How a potential on O8 polarizes the rest of catechol

Catechol, C₆H₆O₂, has the SMILES Oc1ccccc1O, whose order numbers its heavy atoms. It is held planar, with these (y, z) in Å: O1 (−1.27, −1.96), C2 (−0.63, −0.74), C3 (−1.28, 0.49), C4 (−0.52, 1.67), C5 (0.87, 1.60), C6 (1.52, 0.36), C7 (0.77, −0.81), O8 (1.40, −2.02), H on O1 (−2.23, −1.83), H on O8 (0.71, −2.71). The other hydrogens lie on the outer bisectors, with C–H = 1.09 Å. Ĥ is the Coulomb Hamiltonian of 10 π electrons (48 more are frozen) in 8 orbitals: π₁² π₂² π₃² π₄² π₅² of Hartree–Fock (RHF) in cc-pVDZ, and the 3 virtual π combinations closest to the STO-3G space. Its rounded integrals define a finite-basis problem, not the continuum one. Energies are in Eh, with totals counted from E(RHF) = −380.451 Eh. The Fock levels are π₁ −0.613 (41% on O1), π₂ −0.555 (51% on O8), π₃ −0.472 (23% on C4), π₄ −0.333, π₅ −0.303 (24% on C4), π₆ 0.236, π₇ 0.248 and π₈ 0.466. Percentages are uncertified weights of orbitals on atoms and, below, of vectors in excitations i → a of the RHF determinant (only the largest are listed).

ψ is the lowest of 1176 ¹A′ states (in Cs), with energy E₀. Let O_b be the number of π electrons on atom b, in Löwdin-orthogonalized projections of the valence STO-3G functions. Adding −εO_a to Ĥ, where a is O8, changes ⟨O_b⟩ by εR_b to first order. Bound R_b, first when b is O1. Bounds are rounded outwards. Widths are taken from the printed bounds; other table entries, intermediate steps and diagnostics use unrounded values.

As an exception, the self-response's ratio to the uncoupled one comes from the printed numbers. Its range is rounded outwards.

R_b = 2⟨f|K⁻¹|g⟩, where K = Ĥ − E₀, and f and g are the parts of O_aψ and O_bψ orthogonal to ψ. An untimed diagonalization, then verified, supplies ψ and the gap in K ⪰ Δ for each symmetry in which f has a part:
symmetry | states | lowest state | Δ | f consists of | ‖f‖ | ‖g‖ | ⟨f, g⟩
¹A′ | 1175 | 45% π₅ → π₆ | 0.240 | 29% π₂ → π₇ and 12% π₂ → π₈ | 0.2926 | 0.2682 | −0.0014

For any x and y, with residuals r = f − Kx and s = g − Ky, J = ⟨f, y⟩ + ⟨x, s⟩ is off by ⟨r|K⁻¹|s⟩. As ‖2K⁻¹ − 1/Δ‖ ≤ 1/Δ, R_b lies in 2J + (⟨r, s⟩ ± ‖r‖‖s‖)/Δ (Barnsley–Robinson). With x = y = 0 this is (−0.001421 ± 0.2926×0.2682)/0.240 ≈ [−0.34, 0.33]. Taking x = f/ω, with f's mean excitation energy ω = 0.560, and y likewise, gives −0.0082 + (−0.0004348 ± 0.06448×0.05590)/0.240 ≈ [−0.026, 0.006]. Later rows make J stationary in larger spaces: the span of O_cψ over all atoms c, or excitations of the determinant. Widths are relative to the uncertified R_b = −0.0102.
x and y | dimension | ms | 2J | centre shift | ± | R_b | relative width | R_a
x = y = 0 | 0 | 5 | 0 | −0.006 | 0.327 | [−0.34, 0.33] | 6570% | [0.00, 0.72]
x ∝ f, y ∝ g | 1 | 6 | −0.0082 | −0.0018 | 0.015 | [−0.026, 0.006] | 314% | [0.305, 0.341]
span of all O_cψ | 7 | 7 | −0.0093 | −0.001 | 0.0088 | [−0.020, −0.001] | 186% | [0.313, 0.334]
singles | 15 | 13 | −0.008 | −0.005 | 0.156 | [−0.17, 0.15] | 3140% | [0.24, 0.61]
up to doubles | 135 | 13 | −0.009 | −0.003 | 0.094 | [−0.11, 0.09] | 1960% | [0.28, 0.49]
up to triples | 465 | 18 | −0.0102 | −0.0003 | 0.0124 | [−0.023, 0.002] | 245% | [0.315, 0.345]
up to quadruples | 900 | 35 | −0.01021 | −0.00011 | 0.00269 | [−0.0131, −0.0076] | 54% | [0.3185, 0.3247]
up to quintuples | 1125 | 52 | −0.010232 | −0.000004 | 0.00015 | [−0.01039, −0.01008] | 3.0% | [0.31921, 0.31957]

The 7 vectors made from the correlated ψ give an interval 11 times narrower than the 135 excitations of the determinant.

For all atoms, beside the uncertified sum over uncoupled RHF orbitals:
b | bonds from O8 | ⟨f, g⟩ | uncoupled | x ∝ f, y ∝ g | span of all O_cψ | up to quintuples | first of all the trial spaces to fix the sign
O8 | 0 | 0.0856 | 0.222 | [0.305, 0.341] | [0.313, 0.334] | [0.31921, 0.31957] | x ∝ f, y ∝ g
C7 | 1 | −0.0503 | −0.045 | [−0.140, −0.053] | [−0.114, −0.057] | [−0.08298, −0.08266] | x ∝ f, y ∝ g
C2 | 2 | −0.0115 | −0.054 | [−0.113, −0.024] | [−0.101, −0.045] | [−0.07287, −0.07260] | x ∝ f, y ∝ g
C6 | 2 | −0.0152 | −0.072 | [−0.132, −0.053] | [−0.126, −0.070] | [−0.09811, −0.09793] | x ∝ f, y ∝ g
O1 | 3 | −0.0014 | −0.004 | [−0.026, 0.006] | [−0.020, −0.001] | [−0.01039, −0.01008] | span of all O_cψ
C3 | 3 | −0.0008 | −0.001 | [−0.040, 0.037] | [−0.027, 0.028] | [−0.00001, 0.00020] | never
C5 | 3 | −0.0004 | 0.002 | [−0.036, 0.039] | [−0.023, 0.031] | [0.003912, 0.003998] | up to quintuples
C4 | 4 | −0.0060 | −0.048 | [−0.093, −0.018] | [−0.087, −0.033] | [−0.05969, −0.05957] | x ∝ f, y ∝ g

Alternation of the sign with the number of bonds provably fails at C2, C6, C5 and C4. By the best bounds on R_a, the self-response is 1.43 to 1.44 times the uncoupled one.